Quantum free energy of scalar vibrations on the diamond lattice with two types of bond at T = 1/2

The infinite diamond lattice has sites A and B in each cell (r₁,r₂,r₃). With a bare letter meaning cell 0, the bonds of type 1 are the translates of A–B, A–B(−1,0,0) and A–B(0,−1,0); those of type 2 are the translates of A–B(0,0,−1). Each site has one displacement u, with mass 2 on A and 1 on B. Bonds have energy ½κ(u − u′)², with κ = 2 on type 1 and 1 on type 2. With ħ and Boltzmann's constant 1, bound W, the excess of the quantum over the classical free energy per mode.

Bounds are rounded outwards (lower ones down, upper ones up), and the gaps between them come from the printed numbers.

W is the mean of g = T ln(sinh y/y), y = √x, over the eigenvalues x = ω² of D, the matrix of force constants with each row divided by the mass of its site. As a sum of T ln(1 + x/ν²) over Matsubara frequencies ν, g(x) has derivatives of alternating sign. The absolute entries of D map the site weights (1, 2) to (21/2, 21), at most 21/2 times as much, so x ≤ 21/2.

Site A has three springs of 2 to mass 1 and one spring of 1 to mass 1, so Dᵢᵢ = 7/2 and (D²)ᵢᵢ = (7/2)² + 3×2 + 1/2 = 75/4.
Site B has three springs of 2 to mass 2 and one spring of 1 to mass 2, so Dᵢᵢ = 7 and (D²)ᵢᵢ = 7² + 3×2 + 1/2 = 111/2.

For k = 0, 1, …, the moments mₖ = ⟨xᵏ⟩ begin 1, 21/4, 297/8, 4725/16, 78801/32, 1344861/64, 23298393/128, 408534021/256. The means of (21/2 − x)xᵏ begin 21/4, 18, 189/2, 2553/4, 38745/8, 617961/16.

A Gauss, Radau or Lobatto rule replaces the spectrum by a few weighted nodes with the same moments up to order K, fixing none, one or both ends of x's range as nodes. The others are the roots of a polynomial that is orthogonal under the weight which vanishes at those ends. The rule integrates a Hermite interpolant of g, whose remainder has one sign, so rules with a node at 0 give lower bounds and the others upper bounds.
K = 1: Lobatto gives (1/2) g(0) + (1/2) g(21/2), so W ≥ 0.342.
   Gauss gives g(21/4), so W ≤ 0.380.
K = 2: Radau gives (17/66) g(0) + (49/66) g(99/14), so W ≥ 0.3649.
   Radau gives (49/66) g(24/7) + (17/66) g(21/2) ≈ 0.19209 + 0.17644, so W ≤ 0.3686.
K = 3: Lobatto gives (17/98) g(0) + (32/49) g(21/4) + (17/98) g(21/2) ≈ 0 + 0.24775 + 0.11883, so W ≥ 0.36658.
   Gauss, from the roots of 2x² − 21x + 36, gives 0.5000 g((21 − 3√17)/4) + 0.5000 g((21 + 3√17)/4) ≈ 0.08420 + 0.28285, so W ≤ 0.36705.
K = 4: Radau, from the roots of 306x² − 3493x + 7488, gives (85/1248) g(0) + 0.47802566 g(2.86056) + 0.45386537 g(8.554472) ≈ 0 + 0.1047152 + 0.2622306, so W ≥ 0.366945.
   Radau, from the roots of 306x² − 2933x + 4548, gives 0.45387 g(1.9455) + 0.478026 g(7.63944) + (85/1248) g(21/2) ≈ 0.069327 + 0.251002 + 0.046655, so W ≤ 0.366984.
K = 5: Lobatto, from the roots of 6x² − 63x + 118, gives (5/118) g(0) + 0.457627 g((63 − √1137)/12) + 0.457627 g((63 + √1137)/12) + (5/118) g(21/2) ≈ 0 + 0.086477 + 0.251461 + 0.029025, so W ≥ 0.366963.
   Gauss, from the roots of 408x³ − 6426x² + 28555x − 31836, gives 0.3764836 g(1.686328) + 0.24703271 g(21/4) + 0.37648364 g(8.813672) ≈ 0.0502153 + 0.0937175 + 0.2230368, so W ≤ 0.366970.

Gaps are relative to the last row's midpoint, W ≈ 0.367.
K | W ≥ | W ≤ | gap/W
6 | 0.36696616 | 0.36696703 | 0.00024%
7 | 0.36696652 | 0.36696667 | 4.1×10⁻⁵%
These rules and 16 exact moments took 0.05 s. The Wigner–Kirkwood series begins 7/16 − 33/320 + 5/96 − 26267/806400 ≈ 0.3539. Over a range of T, K = 7 gives:
T | W ≥ | W ≤
2 | 0.107812 | 0.107813
1 | 0.207269 | 0.207270
1/2 | 0.366966 | 0.366967
1/4 | 0.560835 | 0.560868
1/8 | 0.73617 | 0.73668

Doubling the mass of every A changes the moments to 1, 35/8, 937/32, 27755/128, 840337/512, …, and K = 7 then gives 0.30794849 ≤ W′ ≤ 0.30794853. The reduced isotopic partition-function ratio r per A has ln r = 2(W − W′)/T, so 0.23607196 ≤ ln r ≤ 0.23607272, where Bigeleisen and Mayer's first-order formula gives 0.292.